The Neumann gap of a polyomino of 21 squares

· · A B · · · ·
· C D · · · · ·
· · E · · · F ·
· G H I J K L M
N O P · · · Q ·
R · S · · · · ·
T · U · · · · ·

With ∂ψ/∂n = 0 on the boundary of these 21 unit squares, the continuum −∇² has λ₁ = 0. Bound λ₂. Where is its eigenfunction steepest?

Bounds are rounded outwards (lower ones down, upper ones up). Widths come from the printed bounds.

Let m be the mean of ψ on a square. Over adjacent pairs, Σ(m − m′)² ≤ ∫|∇ψ|², and the variance within the squares is at most ∫|∇ψ|²/π². Adding the variances between and within them gives 1/λ₂ ≤ 1/a + 1/π², where a is the gap of the squares' graph Laplacian.

Dropping OP leaves a tree. Join every pair of squares by its path. By Cauchy–Schwarz, 21/a is at most the largest total length of the paths through one link.

link | smaller side | sizes | each side's summed distances to it | total length
HI | FIJKLMQ | 7, 14 | 18, 34 | 7×14 + 14×18 + 7×34 = 588
IJ | FJKLMQ | 6, 15 | 12, 48 | 6×15 + 15×12 + 6×48 = 558
JK | FKLMQ | 5, 16 | 7, 63 | 5×16 + 16×7 + 5×63 = 507
GH | GNORT | 5, 16 | 10, 44 | 5×16 + 16×10 + 5×44 = 460
EH | ABCDE | 5, 16 | 8, 46 | 5×16 + 16×8 + 5×46 = 438
KL | FLMQ | 4, 17 | 3, 79 | 4×17 + 17×3 + 4×79 = 435
GO | NORT | 4, 17 | 6, 60 | 4×17 + 17×6 + 4×60 = 410
DE | ABCD | 4, 17 | 4, 62 | 4×17 + 17×4 + 4×62 = 384
NO | NRT | 3, 18 | 3, 77 | 3×18 + 18×3 + 3×77 = 339
HP | PSU | 3, 18 | 3, 53 | 3×18 + 18×3 + 3×53 = 267
NR | RT | 2, 19 | 1, 95 | 2×19 + 19×1 + 2×95 = 247
AD | AB | 2, 19 | 1, 80 | 2×19 + 19×1 + 2×80 = 217
PS | SU | 2, 19 | 1, 71 | 2×19 + 19×1 + 2×71 = 199
RT | T | 1, 20 | 0, 114 | 20 + 114 = 134
AB | B | 1, 20 | 0, 99 | 20 + 99 = 119
FL | F | 1, 20 | 0, 98 | 20 + 98 = 118
LM | M | 1, 20 | 0, 98 | 20 + 98 = 118
LQ | Q | 1, 20 | 0, 98 | 20 + 98 = 118
SU | U | 1, 20 | 0, 90 | 20 + 90 = 110
CD | C | 1, 20 | 0, 82 | 20 + 82 = 102

So a ≥ 1/28 and λ₂ ≥ 0.0355. The full Laplacian has the diagonal (2, 1, 1, 3, 2, 1, 2, 4, 2, 2, 2, 4, 1, 2, 3, 3, 1, 2, 2, 1, 1). With 0.0595 taken off it, the pivots are 1.94, 0.425, 0.941, 0.737, 0.584, 0.941, 1.94, 1.71, 1.36, 1.20, 1.11, 1.98, 0.434, 1.94, 1.59, 0.054, −5.54, 1.21, 1.32, 0.090, 0.0033. Only Q's is negative, so a > 0.0595 and λ₂ ≥ 0.0591. From above, try a bilinear ψ with these corner values:

  ·   · −10 −10 −10   ·   ·   ·   ·
  ·  −9  −9 −10 −10   ·   ·   ·   ·
  ·  −9  −8  −8   ·   ·  22  22   ·
  ·  −7  −6  −3   5  13  20  22  23
 −9  −8  −6  −3   5  13  20  22  23
 −9  −9  −7  −7   ·   ·  22  22   ·
−10 −10  −8  −8   ·   ·   ·   ·   ·
−11 −11  −8  −8   ·   ·   ·   ·   ·

Summed from A to U, ∫|∇ψ|² = (4 + 0 + 4 + 16 + 96 + 16 + 16 + 54 + 384 + 384 + 294 + 24 + 6 + 4 + 30 + 60 + 16 + 6 + 6 + 6 + 0)/6 = 713/3, ∫ψ² = (3424 + 3600 + 2758 + 2764 + 1452 + 16648 + 1648 + 756 + 228 + 3108 + 9948 + 15888 + 18228 + 2758 + 2040 + 1218 + 16648 + 3252 + 2028 + 3972 + 2304)/36 = 57335/18 and ∫ψ = 3/4. Without its mean, ψ gives λ₂ ≤ 0.0747. On triangles of diameter h, Crouzeix–Raviart elements with Liu's correction, and conforming linear ones, give these lower and upper bounds:

h | edges | lower | upper | width/upper | time
1 | 147 | 0.0633 | 0.0743 | 15% | 10 ms
1/2 | 546 | 0.0663 | 0.0708 | 6.4% | 20 ms
1/4 | 2100 | 0.0676 | 0.0695 | 2.7% | 40 ms
1/8 | 8232 | 0.06816 | 0.06887 | 1.0% | 0.3 s (also bounding λ₃ to λ₆)

As the last mesh also gives λ₃ ≥ 0.127, the level is simple. An accurate trial state spends these percentages of its kinetic energy in each square, uncertified:

 ·  · <1 <1  ·  ·  ·  ·
 · <1  1  ·  ·  ·  ·  ·
 ·  ·  5  ·  ·  ·  1  ·
 ·  1  8 28 25 20  4 <1
 1  1  3  ·  ·  ·  1  ·
 1  · <1  ·  ·  ·  ·  ·
<1  · <1  ·  ·  ·  ·  ·

I, J and K take 73% of it, on 14% of the area.